Charge transfer with four strictly correlated electrons on 8 sites of a simple cubic lattice

A finite lattice model has four electrons, at most one per site. The sites are A (1,1,0), B (1,2,0), C (1,0,1), D (1,1,1), E (1,2,1), F (0,0,2), G (1,0,2), H (1,2,2). The Coulomb pair energy 60/r is rounded to w = 60, 42, 35, 30, 27, 24, 21, 20 at squared distances r² = 1, 2, 3, 4, 5, 6, 8, 9. For 0 ≤ x ≤ 0.8 the mean occupations are ρ = A 0.5, B 0.4, C 0.6, D 1 − x, E 0.8 − x, F 0.1 + x, G 0.4, H 0.2 + x. A plan is a mixture of configurations (lists of occupied sites) with these means, and V(x) is the least mean repulsion of any plan.

The pair energies are
   B  C  D  E  F  G  H
A 60 42 60 42 24 27 27
B    27 42 60 20 21 30
C       60 30 42 60 27
D          60 35 42 42
E             24 27 60
F                60 27
G                   30

Lower bounds. For a potential u on the sites, let c be the least of repulsion minus summed u over the 70 configurations. Averaging over a plan gives V(x) ≥ c + Σ u_i ρ_i(x), a line of slope u_F + u_H − u_D − u_E. Each u below is optimal at the stated x, and a configuration that attains c is in brackets.
1. At x = 0, u = (43, 28, 60, 90, 75, 0, 24, 24) has c = 294 − 268 = 26 (ACDE) and Σuρ = 233.1 − 141x, so V ≥ 259.1 − 141x.
2. At x = 0.8, u = (16, 0, 34, 57, 25, 29, 40, 16) has c = 189 − 95 = 94 (ACFH) and Σuρ = 127.5 − 37x, so V ≥ 221.5 − 37x.
3. Lines 1 and 2 cross at x ≈ 0.36, where u = (21, 0, 39, 68, 45, 5, 18, 27) has c = 204 − 110 = 94 (ACEF) and Σuρ = 151 − 81x, so V ≥ 245 − 81x.
4. Lines 1 and 3 cross at x ≈ 0.24, where u = (28, 7, 34, 75, 54, 0, 13, 24) has c = 204 − 116 = 88 (ACEF) and Σuρ = 165.4 − 105x, so V ≥ 253.4 − 105x.
5. Lines 2 and 3 cross at x ≈ 0.53, where u = (16, 0, 37, 60, 28, 26, 37, 13) has c = 204 − 107 = 97 (ACEF) and Σuρ = 132.6 − 49x, so V ≥ 229.6 − 49x.
6. Lines 1 and 4 cross at x ≈ 0.16, where u = (28, 22, 34, 75, 69, 0, 13, 24) has c = 204 − 131 = 73 (ACEF) and Σuρ = 183.4 − 120x, so V ≥ 256.4 − 120x.
7. Lines 3 and 5 cross at x ≈ 0.48, where u = (21, 0, 39, 65, 22, 5, 18, 7) has c = 204 − 87 = 117 (ACEF) and Σuρ = 125.6 − 75x, so V ≥ 242.6 − 75x.
8. Lines 2 and 5 cross at x ≈ 0.68, where u = (16, 0, 37, 60, 28, 29, 40, 16) has c = 189 − 98 = 91 (ACFH) and Σuρ = 134.7 − 43x, so V ≥ 225.7 − 43x.
9. Lines 1 and 6 cross at x ≈ 0.13, where u = (34, 28, 40, 81, 75, 0, 13, 24) has c = 204 − 149 = 55 (ACEF) and Σuρ = 203.2 − 132x, so V ≥ 258.2 − 132x.

Upper bounds. At both ends, and wherever the highest line changes, a plan attains it:
x = 0: 0.4 ADEG + 0.2 BCDE + 0.2 BCDH + 0.1 ACDE + 0.1 CDEF costs 0.4·258 + 0.2·279 + 0.2·228 + 0.1·294 + 0.1·251 = 259.1.
Lines 1 and 9, x = 0.9/9 = 0.1: 0.4 ADEG + 0.3 BCDH + 0.1 ACEF + 0.1 BCDE + 0.1 CDEF costs 0.4·258 + 0.3·228 + 0.1·204 + 0.1·279 + 0.1·251 = 245.
Lines 9 and 6, x = 1.8/12 = 0.15: 0.35 ADEG + 0.35 BCDH + 0.15 ACEF + 0.1 CDEF + 0.05 BDEG costs 0.35·258 + 0.35·228 + 0.15·204 + 0.1·251 + 0.05·252 = 238.4.
Lines 6 and 4, x = 3/15 = 0.2: 0.3 ADEG + 0.3 BCDH + 0.2 ACEF + 0.1 BDGH + 0.1 CDEF costs 0.3·258 + 0.3·228 + 0.2·204 + 0.1·207 + 0.1·251 = 232.4.
Lines 4 and 3, x = 8.4/24 = 0.35: 0.35 ACEF + 0.25 BDGH + 0.15 ADGH + 0.15 BCDH + 0.1 CDEF costs 0.35·204 + 0.25·207 + 0.15·228 + 0.15·228 + 0.1·251 = 216.65.
Lines 3 and 7, x = 2.4/6 = 0.4: 0.4 ACEF + 0.3 BDGH + 0.1 ADGH + 0.1 BCDH + 0.1 CDFH costs 0.4·204 + 0.3·207 + 0.1·228 + 0.1·228 + 0.1·233 = 212.6.
Lines 7 and 5, x = 13/26 = 0.5: 0.4 BDGH + 0.3 ACEF + 0.2 ACFH + 0.1 CDFH costs 0.4·207 + 0.3·204 + 0.2·189 + 0.1·233 = 205.1.
Lines 5 and 8, x = 3.9/6 = 0.65: 0.45 ACFH + 0.25 BDGH + 0.15 BCFH + 0.1 DEFG + 0.05 AEFG costs 0.45·189 + 0.25·207 + 0.15·173 + 0.1·248 + 0.05·204 = 197.75.
Lines 8 and 2, x = 4.2/6 = 0.7: 0.4 ACFH + 0.2 BCFH + 0.2 BDGH + 0.1 AEFG + 0.1 DFGH costs 0.4·189 + 0.2·173 + 0.2·207 + 0.1·204 + 0.1·236 = 195.6.
x = 0.8: 0.3 ACFH + 0.3 BCFH + 0.2 AFGH + 0.1 BDGH + 0.1 DFGH costs 0.3·189 + 0.3·173 + 0.2·195 + 0.1·207 + 0.1·236 = 191.9.
Mixing neighbouring plans attains it in between, so V is exact throughout. Its greatest sag below its end-to-end chord is 13.05, and relative to that the largest gap was 58% with 2 lines, 21% with 3, 13% with 4, 4.8% with 5, 3.7% with 6 and 2.0% with 7 or 8.

At a kink two potentials are optimal, so their difference stops a combination of counts n from fluctuating:
x | slope | in every optimal plan
0.1 | −141 → −132 | 20n(C) + 11n(G) + 9n(AD) = 29, and also n(ACD) = 2
0.15 | −132 → −120 | n(FGH) = 1
0.2 | −120 → −105 | n(BE) = 1
0.35 | −105 → −81 | 6n(CFG) + 5n(H) − n(E) = 11, and also n(ABDE) = 2
0.4 | −81 → −75 | 23n(E) + 20n(H) + 3n(D) = 23, and also n(DE) = 1
0.5 | −75 → −49 | 26n(F) + 24n(G) + 11n(EH) + 5n(B) + 3n(C) = 40, and also n(AD) = 1
0.65 | −49 → −43 | n(FGH) = 2
0.7 | −43 → −37 | n(CDE) = 1
For any bias b between −75 and −49, V(x) − bx is least at x = 0.5.